Temple and Lehmann bounds for a Gaussian shell in the p wave

In the continuum in three dimensions, H = −∇² + V(r) (ħ = 1, mass ½), with V(r) = −10e^(−(r − 5)²). Bound the lowest level E with ℓ = 1, using N-term polynomials in r times r² e^(−0.5r) or in r² times r² e^(−0.05r²) as reduced radial functions. Errors are relative to the binding energy.

Bounds are rounded outwards (lower ones down, upper ones up), and Temple's parameter ρ is rounded down. Errors and the gap come from the printed numbers.

Temple's bound, E ≥ ⟨H⟩ − σ²/(ρ − ⟨H⟩) with σ² = ⟨H²⟩ − ⟨H⟩², follows from (H − E)(H − ρ) ≥ 0. It needs a ρ above ⟨H⟩ and no higher than the rest of this sector's spectrum. A validated node count allows ρ = −2.46. For reference, node counting gives −7.134 < E < −7.133. The tables give the N-term Ritz upper bound, that state's variance and Temple bound, and Lehmann's lower bound. Brackets give errors from the middle of the node count's interval.

For u = r² e^(−0.5r), Hu/u = 2/r − 0.25 − 10e^(−(r − 5)²). ⟨1/r⟩ = 1/4 = 0.25 and ⟨e^(−(r − 5)²)⟩ ≈ 0.301303, so ⟨H⟩ ≈ −2.76303. The square is 4/r² − 1/r + 0.0625 − 40e^(−(r − 5)²)/r + 5e^(−(r − 5)²) + 100e^(−2(r − 5)²), so ⟨H²⟩ ≈ 0.3333 − 0.2500 + 0.0625 − 2.5015 + 1.5065 + 21.6541 ≈ 20.805 and σ² ≈ 13.171. Temple subtracts 13.171/0.30303 ≈ 43.46.
With u normalized and ru added, the matrices of 1, H and H² are S ≈ [[1, 5], [5, 30]], H ≈ [[−2.76303, −14.0594], [−14.0594, −70.6749]] and G ≈ [[20.805, 102.259], [102.259, 509.655]]. From the unrounded entries, Ritz's equation is λ² + 2.59439λ − 0.477897 ≈ 0. Lehmann's bound, the best Temple bound in the span, is the root below ρ of det(G − ρH − λ(H − ρS)), here λ² + 44.5632λ − 30.7122 ≈ 0.
N | Ritz | its σ² | its Temple bound | Lehmann
1 | −2.763 (61%) | 13.17 | −46.3 (549%) | −46.3 (549%)
2 | −2.767 (61%) | 13.06 | −45.4 (536%) | −45.3 (535%)
3 | −3.765 (47%) | 13.35 | −14.00 (96%) | −13.99 (96%)
4 | −4.3096 (40%) | 14.26 | −12.02 (69%) | −11.84 (66%)
6 | −4.65 (35%) | 12.59 | −10.40 (46%) | −10.33 (45%)
8 | −5.29 (26%) | 12.94 | −9.87 (38%) | −9.46 (33%)
At N = 8 (1 s), the Ritz state's innermost 1% of probability carries 20% of σ², and its outermost 1% carries 2%.

For u = r² e^(−0.05r²), Hu/u = 0.5 − 0.01r² − 10e^(−(r − 5)²). ⟨r²⟩ = 25 and ⟨e^(−(r − 5)²)⟩ ≈ 0.400822, so ⟨H⟩ ≈ −3.75822. The square is 0.25 − 0.01r² + 0.0001r⁴ − 10e^(−(r − 5)²) + 0.2r²e^(−(r − 5)²) + 100e^(−2(r − 5)²), so ⟨H²⟩ ≈ 0.25000 − 0.25000 + 0.08750 − 4.00822 + 1.97556 + 29.41818 ≈ 27.4730 and σ² ≈ 13.3488. Temple subtracts 13.3488/1.29822 ≈ 10.282.
Adding r²u gives S ≈ [[1, 25], [25, 875]], H ≈ [[−3.75822, −95.0281], [−95.0281, −2455.96]] and G ≈ [[27.473, 683.504], [683.504, 17535]]. From the unrounded entries, Ritz's equation is λ² + 3.97202λ + 0.798883 ≈ 0. Lehmann's is λ² + 13.2916λ − 9.91148 ≈ 0.
N | Ritz | its σ² | its Temple bound | Lehmann
1 | −3.758 (47%) | 13.35 | −14.05 (97%) | −14.05 (97%)
2 | −3.759 (47%) | 13.32 | −14.02 (97%) | −14.00 (96%)
3 | −4.689 (34%) | 12.17 | −10.15 (42%) | −10.14 (42%)
4 | −5.51 (23%) | 10.27 | −8.88 (24%) | −8.83 (24%)
6 | −5.72 (20%) | 9.69 | −8.70 (22%) | −8.62 (21%)
8 | −6.18 (13%) | 7.46 | −8.19 (15%) | −8.12 (14%)
At N = 8 (1.4 s), the Ritz state's innermost 1% of probability carries 4% of σ², and its outermost 1% carries 7%.

With ρ = −2.46, the tables give at best −8.12 ≤ E ≤ −6.18, a gap of 27%.